Seven quantum particles joined as a network of 10 bonds: bounds from springs

Seven distinguishable particles of mass 1, except that number 7 has mass 4, move in the two-dimensional continuum at zero total momentum. They are bonded along 12, 13, 16, 23, 24, 25, 26, 37, 45, 56, and H = Σpᵢ²/2mᵢ + Σ_bonds v(r), with ħ = 1. Bound the ground-state energy E for v = ln r and v = r^(3/2).

Bounds are rounded outwards (lower ones down, upper ones up), and the constants in their formulas in the safe direction. Percentages come from the printed numbers.

If the kinetic energy is at least Σap², with each p conjugate to its bond, then E is at least the sum of the lowest levels e(a) of ap² + v. The naive split divides each particle's 1/2m equally among its bonds. Any springs kr²/2 on the bonds give a split that wastes nothing: if their ground state has ⟨r²⟩ = D on a bond, then a = kD²/2 and p = Σₗ⟨rₗ·r⟩pₗ/⟨r²⟩ (optimized Hall–Post). In the tables D, a and e are rounded down in turn, and sums count each bond of a row. For k = 1 the normal modes' z = ω² solve 4z⁶ − 77z⁵ + 574z⁴ − 2079z³ + 3720z² − 2871z + 550 = 0, and are 0.276, 1.68, 2.73, 3.84, 4.68, 6.05, so Σω = ΣD ≈ 10.1.
bonds | naive a | D | a
12 | 1/6 + 1/10 = 4/15 | 0.943770 | 0.445350
13 | 1/6 + 1/6 = 1/3 | 1.049283 | 0.550497
16 | 1/6 + 1/6 = 1/3 | 1.037648 | 0.538356
23 | 1/10 + 1/6 = 4/15 | 0.998802 | 0.498802
24 | 1/10 + 1/4 = 7/20 | 1.054857 | 0.556361
25 | 1/10 + 1/6 = 4/15 | 0.941824 | 0.443516
26 | 1/10 + 1/6 = 4/15 | 0.934077 | 0.436249
37 | 1/6 + 1/8 = 7/24 | 0.954675 | 0.455702
45 | 1/4 + 1/6 = 5/12 | 1.099499 | 0.604449
56 | 1/6 + 1/6 = 1/3 | 1.040391 | 0.541206

For v = ln r, scaling gives e(a) ≥ 0.526508 + (ln a)/2. The best springs obey k ∝ 1/D, solved by iteration (0.06 s) and rounded.
bond | naive e | e at k = 1 | tuned k | D | a | e
12 | −0.1344 | 0.12206 | 0.99 | 0.97122 | 0.46691 | 0.14569
13 | −0.0228 | 0.22804 | 0.87 | 1.10527 | 0.53140 | 0.21038
16 | −0.0228 | 0.21689 | 0.88 | 1.08641 | 0.51932 | 0.19889
23 | −0.1344 | 0.17873 | 0.92 | 1.03920 | 0.49677 | 0.17669
24 | 0.0015 | 0.23333 | 0.84 | 1.14289 | 0.54860 | 0.22631
25 | −0.1344 | 0.11999 | 0.98 | 0.97973 | 0.47033 | 0.14934
26 | −0.1344 | 0.11173 | 1 | 0.95890 | 0.45974 | 0.13796
37 | −0.0896 | 0.13354 | 0.99 | 0.96657 | 0.46245 | 0.14089
45 | 0.0887 | 0.27478 | 0.79 | 1.20860 | 0.57698 | 0.25153
56 | −0.0228 | 0.21953 | 0.88 | 1.09386 | 0.52647 | 0.20572
Summing over bonds gives E ≥ −0.6054 (naive), 1.83862 (k = 1) and 1.84340 (tuned k). Parabolas α + 1.09 kr²/2 that touch v lie above it, so envelope theory gives Σα + Σω ≤ −4.9665 + 9.5887 × √1.09, and E ≤ 5.0444. A Gaussian with variances sD has ⟨H⟩ ≤ 2.3972/s + 5 ln s + 0.83394, so E ≤ 2.1583 at s = 0.479. Write it as exp(−ρ²/4s). Any function of this hyperradius ρ sees at most −0.79907∇² + 10 ln ρ − 11.162 in 12 dimensions, the operator that reproduces those terms, so E ≤ 2.0907.
Thus 1.84340 ≤ E ≤ 2.0907. Relative to ⟨T⟩ = 5, the three splits fall short by 54%, 5.0% and 4.9%, and the envelope misses by 59%. Tuning the springs closes 2% of the gap left at k = 1.

For v = r^(3/2), scaling gives e(a) ≥ 1.88446 a^(3/7). The best springs obey k ∝ 1/D^(1/4), solved by iteration (0.05 s) and rounded.
bond | naive e | e at k = 1 | tuned k | D | a | e
12 | 1.069 | 1.332387 | 1 | 0.949428 | 0.450706 | 1.339231
13 | 1.176 | 1.459089 | 0.97 | 1.061757 | 0.546754 | 1.454829
16 | 1.176 | 1.445210 | 0.97 | 1.048872 | 0.533564 | 1.439682
23 | 1.069 | 1.398709 | 0.98 | 1.008081 | 0.497951 | 1.397686
24 | 1.201 | 1.465730 | 0.97 | 1.069617 | 0.554879 | 1.464055
25 | 1.069 | 1.330032 | 1 | 0.948429 | 0.449758 | 1.338023
26 | 1.069 | 1.320648 | 1 | 0.939536 | 0.441363 | 1.327261
37 | 1.111 | 1.345573 | 0.99 | 0.960536 | 0.456701 | 1.346836
45 | 1.294 | 1.518741 | 0.96 | 1.117881 | 0.599835 | 1.513762
56 | 1.176 | 1.448484 | 0.97 | 1.052040 | 0.536792 | 1.443409
Summing over bonds gives E ≥ 11.410 (naive), 14.064603 (k = 1) and 14.064774 (tuned k). Parabolas α + 1.62 kr²/2 that touch v lie above it, so envelope theory gives Σα + Σω ≤ 2.105 + 9.955 × √1.62, and E ≤ 14.776. A Gaussian with variances sD has ⟨H⟩ ≤ 2.48869/s + 15.6324 s^(3/4), so E ≤ 14.080 at s = 0.412. Functions of its hyperradius see at most −0.829564∇² + 2.46222 ρ^(3/2) in 12 dimensions, so E ≤ 14.076.
Thus 14.064774 ≤ E ≤ 14.076. Relative to the best upper bound, the three splits fall short by 19%, 0.081% and 0.080%, and the envelope misses by 5.0%. Tuning the springs closes 2% of the gap left at k = 1.